First stop band for sound in a laminate of five layers

Longitudinal waves cross an infinite laminate of period 1, obeying −(p u′)′ = λ w u with λ = (2πν)². Its layers have thicknesses d = 0.05, 0.3, 0.35, 0.05 and 0.25, moduli p = 5, 4, 5, 4 and 10, and densities w = 1.5, 3, 2, 5 and 12. Bound the frequencies ν₁ and ν₂ at the edges of the first gap.

Bounds are rounded outwards (lower ones down, upper ones up). Percentages come from the printed numbers, and those after “at least” are rounded down.

The edges are the two lowest antiperiodic eigenvalues λⱼ = 1/xⱼ, and by Hadamard's theorem the period's transfer matrix has (2 + tr T)/4 = Π(1 − λxⱼ). A layer with r = d/p, m = wd and φ² = λrm multiplies (u, pu′) by [[cos φ, r sin φ/φ], [−λm sin φ/φ, cos φ]]. The running product T is a power series with exact rational coefficients, shown here cut short and rounded:

through layer | r | m | T₁₁ | T₁₂ | T₂₁ | T₂₂
1 | 0.01 | 0.075 | 1 − 0.000375λ + 2.3438×10⁻⁸λ² | 0.01 − 1.2500×10⁻⁶λ | −0.075λ + 9.3750×10⁻⁶λ² | 1 − 0.000375λ + 2.3438×10⁻⁸λ²
2 | 0.075 | 0.9 | 1 − 0.03975λ + 0.00026651λ² | 0.085 − 0.0012106λ | −0.975λ + 0.013003λ² | 1 − 0.043125λ + 0.00030490λ²
3 | 0.07 | 0.7 | 1 − 0.1325λ + 0.0028080λ² | 0.155 − 0.0068835λ | −1.675λ + 0.070432λ² | 1 − 0.127125λ + 0.0027949λ²
4 | 0.0125 | 0.25 | 1 − 0.155λ + 0.0039068λ² | 0.1675 − 0.0087213λ | −1.925λ + 0.10630λ² | 1 − 0.16744λ + 0.0047350λ²
5 | 0.025 | 3 | 1 − 0.240625λ + 0.013213λ² | 0.1925 − 0.019501λ | −4.925λ + 0.68099λ² | 1 − 0.70744λ + 0.043693λ²

The full, unrounded product has
(2 + tr T)/4 ≈ 1 − 0.2370156 λ + 0.01422656 λ² − 0.0003335615 λ³ + 4.182806×10⁻⁶ λ⁴ − 3.265605×10⁻⁸ λ⁵ + …

The xⱼ are the Green's operator's eigenvalues, all positive, and Newton's identities give its traces sₙ = Σ xⱼⁿ:
s₁ = Σr Σm/4 = 0.1925×4.925/4 = 0.237015625
s₂ ≈ 0.2370156 s₁ − 0.01422656 × 2 ≈ 0.02772328
s₃ ≈ 0.2370156 s₂ − 0.01422656 s₁ + 0.0003335615 × 3 ≈ 0.004199617
s₄ ≈ 0.2370156 s₃ − 0.01422656 s₂ + 0.0003335615 s₁ − 4.182806×10⁻⁶ × 4 ≈ 0.0006632959
s₅ ≈ 0.2370156 s₄ − 0.01422656 s₃ + 0.0003335615 s₂ − 4.182806×10⁻⁶ s₁ + 3.265605×10⁻⁸ × 5 ≈ 0.0001058847

Since x₁ ≤ s₁, ν₁ ≥ 0.326 (Lyapunov, Krein). The ratio sₙ/sₙ₋₁ bounds x₁ from below, being a weighted mean of the xⱼ. Likewise the roots of (s₃ − xs₂)(s₅ − xs₄) = (s₄ − xs₃)² are Ritz values, and bound x₁ and x₂ from below. From these s₂ to s₅, x² − 0.199324x + 0.00626864 ≈ 0, so x₁ ≥ 0.16019 and x₂ ≥ 0.0391. Each leaves less of s₅ for the other: x₁⁵ + x₂⁵ ≤ s₅, with x₂ ≤ x₁, gives x₁ ≤ 0.16029 and x₂ ≤ 0.0527. The exact traces confirm all four. Without rounding, in terms of ν = 1/(2π√x), and ending at other traces, against a true gap of about 0.3657 (uncertified, from the roots of 2 + tr T):

last trace | ν₁ | ν₂ | share of the gap proved
1 | ≥ 0.326 | ≥ 0.462 | none
2 | [0.390, 0.466] | ≥ 0.463 | none
3 | [0.396, 0.409] | ≥ 0.531 | 33.4%
4 | [0.3973, 0.3992] | [0.599, 1.103] | 54.6%
5 | [0.39753, 0.39765] | [0.694, 0.805] | 81.0%
6 | [0.3975566, 0.3975624] | [0.745, 0.771] | 95.0%
7 | [0.3975579, 0.3975583] | [0.7596, 0.7645] | 99.0%
8 | [0.3975579, 0.3975581] | [0.76262, 0.76350] | 99.8%
9 | [0.3975579, 0.3975580] | [0.76316, 0.76333] | 99.97%

Nine traces take 28 ms and forbid 0.3975580 < ν < 0.76316, a band 63% as wide as its central frequency. By their upper bounds, the two edges supply at least 67% and 18% of s₁, and 98% and 1.9% of s₃. The travel time is Σ√(rm) ≈ 0.0274 + 0.260 + 0.221 + 0.0559 + 0.274, so Bragg's condition gives ν ≈ 0.596, inside the gap.